Temple–Kato bounds from the top down for a hindered plane rotor

(a) A plane rotor has H = −d²/dθ² + V with V = −cos 2θ + (1/5) cos 3θ, on 2π-periodic functions and in units of its rotational constant. E₀ < E₁ < … are its levels among states odd in θ. Starting from a crude lower bound on E₂, enclose E₁ and then E₀.
(b) As in (a), with V = −cos 2θ + (1/2) cos 3θ.
(c) As in (a), with V = −cos 2θ + 2 cos 3θ.

Bounds are rounded outwards (lower ones down, upper ones up), and energy variances are rounded up. Gaps and percentages come from the rounded numbers as printed.

(a) Writing ψ = f(θ) sin θ turns H into −∇² + V on f, where ∇²f = f″ + 2f′ cot θ, with weight sin²θ, and V gains the constant 1. With c = cos θ ∈ [−1, 1] and the constant 1 included, V = 4c³/5 − 2c² − 3c/5 + 2.

Without V, level n is n(n + 2). Since
  V + 1/5 = 4c³/5 − 2c² − 3c/5 + 11/5 = (c + 1)[(1 − c)(2 − 4c/5) + 1/5] ≥ 0
min–max gives E₂ ≥ 8 − 1/5 = 39/5.

Write η for a state's mean energy and σ² for its variance. For χ = c, (H − 4)χ = 4c⁴/5 − 2c³ − 3c²/5 + c. Averaging over the normalized measure, ⟨cⁿ⁺²⟩/⟨cⁿ⟩ = (n + 1)/(n + 4) and odd moments vanish, so ⟨c²⟩ = 1/4, ⟨c⁴⟩ = 1/8, ⟨c⁶⟩ = 5/64 and ⟨c⁸⟩ = 7/128. Then
  ‖χ‖² = ⟨c²⟩ = 1/4
  (χ, (H − 4)χ) = ⟨4c⁵/5 − 2c⁴ − 3c³/5 + c²⟩ = −1/4 + 1/4 = 0
  ‖(H − 4)χ‖² = ⟨16c⁸/25 − 16c⁷/5 + 76c⁶/25 + 4c⁵ − 91c⁴/25 − 6c³/5 + c²⟩ = 7/200 + 19/80 − 91/200 + 1/4 = 27/400
so η₁ = 4 and σ₁² = (27/400)/(1/4) = 27/100. As (H − E₁)(H − 39/5) ≥ 0, E₁ ≥ 4 − (27/100)/(39/5 − 4) = 1493/380 > 3.9289.

Now E₁ ≥ 23/6 serves in Temple's inequality for the lowest level. For f = 1 + c/8 + c²/4, (H − 1)f = c⁵/5 − 2c⁴/5 + 2c³/5 + 7c²/40 − c/10 + 1/2. With ⟨c¹⁰⟩ = 21/512 as well,
  ‖f‖² = ⟨c⁴/16 + c³/16 + 33c²/64 + c/4 + 1⟩ = 1/128 + 33/256 + 1 = 291/256
  (f, (H − 1)f) = ⟨c⁷/20 − 3c⁶/40 + c⁵/4 − 49c⁴/160 + 127c³/320 + 23c²/80 − 3c/80 + 1/2⟩ = −3/512 − 49/1280 + 23/320 + 1/2 = 1351/2560
  ‖(H − 1)f‖² = ⟨c¹⁰/25 − 4c⁹/25 + 8c⁸/25 − c⁷/4 − c⁶/50 + 21c⁵/50 − 719c⁴/1600 + 73c³/200 + 37c²/200 − c/10 + 1/4⟩ = 21/12800 + 7/400 − 1/640 − 719/12800 + 37/800 + 1/4 = 1649/6400
so η = 1 + (1351/2560)/(291/256) = 4261/2910 and σ² = (1649/6400)/(291/256) − (1351/2910)² < 0.0112. Thus E₀ ≥ 4261/2910 − 0.0112/(23/6 − 4261/2910) > 1.4595.

Since E₀ ≤ 4261/2910, also (H − 4261/2910)(H − E₁) ≥ 0, and χ gives Kato's E₁ ≤ 4 + (27/100)/(4 − 4261/2910) < 4.1065.

So 1.4595 ≤ E₀ ≤ 1.4643, a gap of 0.18% of the height above the bottom of the well (2.66). Numerically (uncertified) E₀ ≈ 1.46241. On the same scale the lower bound misses it by 0.11%, and the upper by 0.071%. The interval 3.9289 ≤ E₁ ≤ 4.1065, around the numerical 3.98231, is 7.0% of the numerical spacing.

(b) With c = cos θ ∈ [−1, 1] and the constant 1 included, V = 2c³ − 2c² − 3c/2 + 2.

Without V, level n is n(n + 2). Since
  V + 1/2 = 2c³ − 2c² − 3c/2 + 5/2 = (c + 1)[2(c − 1)² + 1/2] ≥ 0
min–max gives E₂ ≥ 8 − 1/2 = 15/2.

For χ = c, (H − 4)χ = 2c⁴ − 2c³ − 3c²/2 + c. Averaging over the normalized measure, ⟨cⁿ⁺²⟩/⟨cⁿ⟩ = (n + 1)/(n + 4) and odd moments vanish, so ⟨c²⟩ = 1/4, ⟨c⁴⟩ = 1/8, ⟨c⁶⟩ = 5/64 and ⟨c⁸⟩ = 7/128. Then
  ‖χ‖² = ⟨c²⟩ = 1/4
  (χ, (H − 4)χ) = ⟨2c⁵ − 2c⁴ − 3c³/2 + c²⟩ = −1/4 + 1/4 = 0
  ‖(H − 4)χ‖² = ⟨4c⁸ − 8c⁷ − 2c⁶ + 10c⁵ − 7c⁴/4 − 3c³ + c²⟩ = 7/32 − 5/32 − 7/32 + 1/4 = 3/32
so η₁ = 4 and σ₁² = (3/32)/(1/4) = 3/8. As (H − E₁)(H − 15/2) ≥ 0, E₁ ≥ 4 − (3/8)/(15/2 − 4) = 109/28 > 3.8928.

Now E₁ ≥ 19/5 serves in Temple's inequality for the lowest level. For f = 1 + c/6 + c²/3, (H − 1)f = 2c⁵/3 − c⁴/3 + 7c³/6 + 3c²/4 − 5c/6 + 1/3. With ⟨c¹⁰⟩ = 21/512 as well,
  ‖f‖² = ⟨c⁴/9 + c³/9 + 25c²/36 + c/3 + 1⟩ = 1/72 + 25/144 + 1 = 19/16
  (f, (H − 1)f) = ⟨2c⁷/9 + c⁵ + c⁴/9 + 73c³/72 + 13c²/18 − 7c/9 + 1/3⟩ = 1/72 + 13/72 + 1/3 = 19/36
  ‖(H − 1)f‖² = ⟨4c¹⁰/9 − 4c⁹/9 + 5c⁸/3 + 2c⁷/9 − c⁶/4 + 11c⁵/4 − 77c⁴/48 − 17c³/36 + 43c²/36 − 5c/9 + 1/9⟩ = 7/384 + 35/384 − 5/256 − 77/384 + 43/144 + 1/9 = 689/2304
so η = 1 + (19/36)/(19/16) = 13/9 and σ² = (689/2304)/(19/16) − (4/9)² < 0.0543. Thus E₀ ≥ 13/9 − 0.0543/(19/5 − 13/9) > 1.4213.

Since E₀ ≤ 13/9, also (H − 13/9)(H − E₁) ≥ 0, and χ gives Kato's E₁ ≤ 4 + (3/8)/(4 − 13/9) = 763/184 < 4.1468.

So 1.4213 ≤ E₀ ≤ 1.4445, a gap of 0.79% of the height above the bottom of the well (2.94). Numerically (uncertified) E₀ ≈ 1.43970. On the same scale the lower bound misses it by 0.63%, and the upper by 0.16%. The interval 3.8928 ≤ E₁ ≤ 4.1468, around the numerical 3.99853, is 9.9% of the numerical spacing.

(c) With c = cos θ ∈ [−1, 1] and the constant 1 included, V = 8c³ − 2c² − 6c + 2.

Without V, level n is n(n + 2). Since
  V + 2 = 8c³ − 2c² − 6c + 4 = (c + 1)[8(c − 5/8)² + 7/8] ≥ 0
min–max gives E₂ ≥ 8 − 2 = 6.

For χ = c, (H − 4)χ = 8c⁴ − 2c³ − 6c² + c. Averaging over the normalized measure, ⟨cⁿ⁺²⟩/⟨cⁿ⟩ = (n + 1)/(n + 4) and odd moments vanish, so ⟨c²⟩ = 1/4, ⟨c⁴⟩ = 1/8, ⟨c⁶⟩ = 5/64 and ⟨c⁸⟩ = 7/128. Then
  ‖χ‖² = ⟨c²⟩ = 1/4
  (χ, (H − 4)χ) = ⟨8c⁵ − 2c⁴ − 6c³ + c²⟩ = −1/4 + 1/4 = 0
  ‖(H − 4)χ‖² = ⟨64c⁸ − 32c⁷ − 92c⁶ + 40c⁵ + 32c⁴ − 12c³ + c²⟩ = 7/2 − 115/16 + 4 + 1/4 = 9/16
so η₁ = 4 and σ₁² = (9/16)/(1/4) = 9/4. As (H − E₁)(H − 6) ≥ 0, E₁ ≥ 4 − (9/4)/(6 − 4) = 23/8 > 2.87.

Now E₁ ≥ 17/6 serves in Temple's inequality for the lowest level. For f = 1 + c, (H − 1)f = 8c⁴ + 6c³ − 8c² − 2c + 1. With the same moments,
  ‖f‖² = ⟨c² + 2c + 1⟩ = 1/4 + 1 = 5/4
  (f, (H − 1)f) = ⟨8c⁵ + 14c⁴ − 2c³ − 10c² − c + 1⟩ = 7/4 − 5/2 + 1 = 1/4
  ‖(H − 1)f‖² = ⟨64c⁸ + 96c⁷ − 92c⁶ − 128c⁵ + 56c⁴ + 44c³ − 12c² − 4c + 1⟩ = 7/2 − 115/16 + 7 − 3 + 1 = 21/16
so η = 1 + (1/4)/(5/4) = 6/5 and σ² = (21/16)/(5/4) − (1/5)² = 101/100. Thus E₀ ≥ 6/5 − (101/100)/(17/6 − 6/5) = 57/98 > 0.58.

Since E₀ ≤ 6/5, also (H − 6/5)(H − E₁) ≥ 0, and χ gives Kato's E₁ ≤ 4 + (9/4)/(4 − 6/5) = 269/56 < 4.81.

So 0.58 ≤ E₀ ≤ 1.20, a gap of 15% of the height above the bottom of the well (4.08). Numerically (uncertified) E₀ ≈ 1.076. On the same scale the lower bound misses it by 12%, and the upper by 3.0%. The interval 2.87 ≤ E₁ ≤ 4.81, around the numerical 4.246, is 61% of the numerical spacing. Note that η₁ ≈ 4.000 lies below E₁, so it is no upper bound.